Casimir bounds for Fe₇ as a 7-site fragment of the triangular lattice

Sites 1…6 are Fe³⁺ (s = 5/2); site 7 is Fe²⁺ (s = 2). H = Σ J Sᵢ·Sⱼ over 10 bonds (model values, cm⁻¹):
J = 50 on 1–2, 1–3, 2–3, 2–4, 2–5, 3–5, 3–6, 4–5, 5–6
J = 10 on 4–7
Bound E₀, the lowest of its 233,280 energies, by splitting H into solvable pieces.

Bounds are rounded outwards (lower ones down, upper ones up). Gaps, the slack and its shares come from the printed numbers.

If H is a sum of pieces, E₀ is at least the sum of their lowest eigenvalues. S(A) sums the spins on the sites A, so S(A)² = Σ s(s+1) + 2Σ Sᵢ·Sⱼ. Two such spins of sizes a and b, coupled to c (written a ⊗ b → c), have S(A)·S(B) = [c(c+1) − a(a+1) − b(b+1)]/2. Images are under (1 6)(2 5).

Minimizing each bond, E₀ ≥ −9×50×(5/2)×(5/2 + 1) − 10×2×(5/2 + 1) = −4007.5. That would need S₂·S(1,3,4,5) = −4×8.75 = −35, below its minimum −27.5.

A star is a site with some of its neighbours. A linear program shares the couplings among stars:
  35 S₃·S(1,2,5,6) ≥ −35×(5/2)×(10 + 1) = −962.5
  15 S₂·S(1,3,4) ≥ −15×(5/2)×(15/2 + 1) = −318.75; likewise S₅·S(3,4,6)
  25 S₂·S(1,4,5) ≥ −25×(5/2)×(15/2 + 1) = −531.25; likewise S₅·S(2,4,6)
  10 S₄·S(2,5,7) ≥ −10×(5/2)×(7 + 1) = −200
  10 S₁·S(2,3) ≥ −10×(5/2)×(5 + 1) = −150; likewise S₆·S(3,5)
  5 S₃·S(1,6) ≥ −5×(5/2)×(5 + 1) = −75
Pairs in several pieces get their full J: 25 + 15 + 10 = 50 on 1–2, 2–4; 35 + 10 + 5 = 50 on 1–3; 35 + 15 = 50 on 2–3; 2×25 = 50 on 2–5 (and pairs equivalent by symmetry). So E₀ ≥ −962.5 − 2×318.75 − 2×531.25 − 200 − 2×150 − 75 = −3237.5. No weights do better: ⟨Sᵢ·Sⱼ⟩ = −7.5 on 1–2, 1–3, 2–4, 3–6, 4–5, 5–6; −6.25 on 2–3, 2–5, 3–5; −5 on 4–7 obeys all such inequalities at this energy. But it makes S(1,2,3)² = 26.25 + 2×(−2×7.5 − 6.25) = −16.25, below its minimum 0.75.

Adding triangles:
  25 S(1,2,3)² ≥ 25×(1/2)×(3/2) = 18.75; likewise S(3,5,6)²
  25 S(2,4,5)² ≥ 25×(1/2)×(3/2) = 18.75
  10 S₄·S₇ ≥ −10×2×(5/2 + 1) = −70
Subtract the squares' s(s+1) terms, 225×8.75 = 1968.75. So E₀ ≥ 2×18.75 + 18.75 − 70 − 1968.75 = −1982.5. Bicliques such as S(1,5)·S(2,3) gain nothing.

S(A)², S(B)² and S(A)·S(B) commute, so mixed pieces are solvable too, bonded or not:
  21.8 S₂·S(1,3,4,5) + 5.45 S(1,3,4,5)² is least at 5/2 ⊗ 5 → 5/2: 21.8×(−15) + 5.45×30 = −163.5 [2 images]
  28.2 S₃·S(1,2,5,6) + 7.7 S(1,2,5,6)² is least at 5/2 ⊗ 4 → 3/2: 28.2×(−12.5) + 7.7×20 = −198.5
  −15.4 S(1,2)·S(5,6) + 6.4 S(1,2)² + 6.4 S(5,6)² is least at 5 ⊗ 5 → 10: −15.4×25 + 6.4×30 + 6.4×30 = −1
  −10.9 S(1,3)·S(4,5) + 5.45 S(1,3)² + 3.65 S(4,5)² is least at 0 ⊗ 0 → 0: −10.9×0 + 5.45×0 + 3.65×0 = 0 [2 images]
  10 S₄·S(2,5,7) + 2.1 S(2,5,7)² is least at 5/2 ⊗ 5 → 5/2: 10×(−15) + 2.1×30 = −87
  −4.2 S₇·S(2,5) + 1.1 S(2,5)² is least at 2 ⊗ 3 → 5: −4.2×6 + 1.1×12 = −12
Pairs in several pieces get their full J: 21.8 + 15.4 + 12.8 = 50 on 1–2; 28.2 + 2×10.9 = 50 on 1–3; 10.9 − 10.9 = 0 on 1–4; 15.4 + 10.9 − 10.9 − 15.4 = 0 on 1–5; 15.4 − 15.4 = 0 on 1–6; 28.2 + 21.8 + 10.9 − 10.9 = 50 on 2–3; 21.8 + 10.9 + 10 + 7.3 = 50 on 2–4; 2×21.8 + 15.4 + 4.2 + 2.2 − 15.4 = 50 on 2–5; 4.2 − 4.2 = 0 on 2–7; 2×10.9 − 2×10.9 = 0 on 3–4 (and pairs equivalent by symmetry). Subtract the squares' s(s+1) terms, 142.8×8.75 + 2.1×6 = 1262.1. So E₀ ≥ −2×163.5 − 198.5 − 1 − 87 − 12 − 1262.1 = −1887.6.

Any state's mean energy bounds E₀ from above. A collinear state with 3, 4 down frustrates 1–2, 2–5, 5–6 and gives −6×312.5 − 50 + 3×312.5 = −987.5. In a coupled state Sᵢ acts as gᵢS(A) (projection theorem), with g = 1 at first. Joining A to B adds the energy K times the product S(A)·S(B), where K = Σ J gᵢgⱼ over the bonds between them:
  Align S(1,5) to 5: g = 1/2.
  Align S(2,6) to 5: g = 1/2.
  S(1,5) with S(2,6), 5 ⊗ 5 → 5: product (30 − 30 − 30)/2 = −15, K = 3×50×(1/2)×(1/2) = 37.5, energy −562.5; g scales by 1/2 and 1/2.
  S(1,2,5,6) with S₃, 5 ⊗ 5/2 → 5/2: product (8.75 − 30 − 8.75)/2 = −15, K = 4×50×(1/4) = 50, energy −750; g scales by (30 − 15)/8.75 = 12/7 and −5/7.
  S(1,2,3,5,6) with S₇, 5/2 ⊗ 2 → 9/2: product (24.75 − 8.75 − 6)/2 = 5, K = 0, energy 0; g scales by (8.75 + 5)/24.75 = 5/9 and 4/9.
  S(1,2,3,5,6,7) with S₄, 9/2 ⊗ 5/2 → 2: product (6 − 24.75 − 8.75)/2 = −13.75, K = 2×50×(5/21) + 10×(4/9) = 1780/63, energy −24475/63.
So E₀ ≤ −562.5 − 750 − 24475/63 < −1700.9, with S = 2.

method | certified E₀ | relative gap to −1755.7
10 bonds | ≥ −4007.5 | 128%
+ 39 stars | ≥ −3237.5 | 84%
+ 4 triangles | ≥ −1982.5 | 13%
+ 3 bicliques | ≥ −1982.5 | 13%
8 pieces as above | ≥ −1887.6 | 7.5%
best mixed pieces found (<0.1 s) | ≥ −1886.6 | 7.5%
SDP, ⟨O†O⟩ ≥ 0 for O linear in the spins (13 moments, <0.1 s) | ≥ −2041.3 | 16%
SDP, O quadratic (140 moments, <0.1 s) | ≥ −1803.7 | 2.7%
collinear | ≤ −987.5 | 44%
coupled | ≤ −1700.9 | 3.1%
matrix-product state (80 multiplets kept, S = 2, 0.8 s) | ≤ −1755.7 | 0

Uncertified ⟨Sᵢ·Sⱼ⟩, averaged over images, in the matrix-product state (coupled state in brackets): −4.19 (−3.75) on 1–2, −4.22 (−3.75) on 1–3, −2.98 (−3.75) on 2–3, −3.99 (−3.27) on 2–4, −3.24 (−3.75) on 2–5, −5.57 (−6.11) on 4–7. The last split's slack, −1755.7 + 1887.6 = 131.9, divides among its pieces by how far their means in that state (from unrounded correlations) exceed their minima:
piece | mean | minimum | share with images
−10.9 S(1,3)·S(4,5) + 5.45 S(1,3)² + 3.65 S(4,5)² | 28 | 0 | 42%
−15.4 S(1,2)·S(5,6) + 6.4 S(1,2)² + 6.4 S(5,6)² | 38.3 | −1 | 30%
21.8 S₂·S(1,3,4,5) + 5.45 S(1,3,4,5)² | −156.4 | −163.5 | 11%
28.2 S₃·S(1,2,5,6) + 7.7 S(1,2,5,6)² | −187.5 | −198.5 | 8%
10 S₄·S(2,5,7) + 2.1 S(2,5,7)² | −79.9 | −87 | 5%
−4.2 S₇·S(2,5) + 1.1 S(2,5)² | −7.6 | −12 | 3%
Rounding makes the shares total 99%.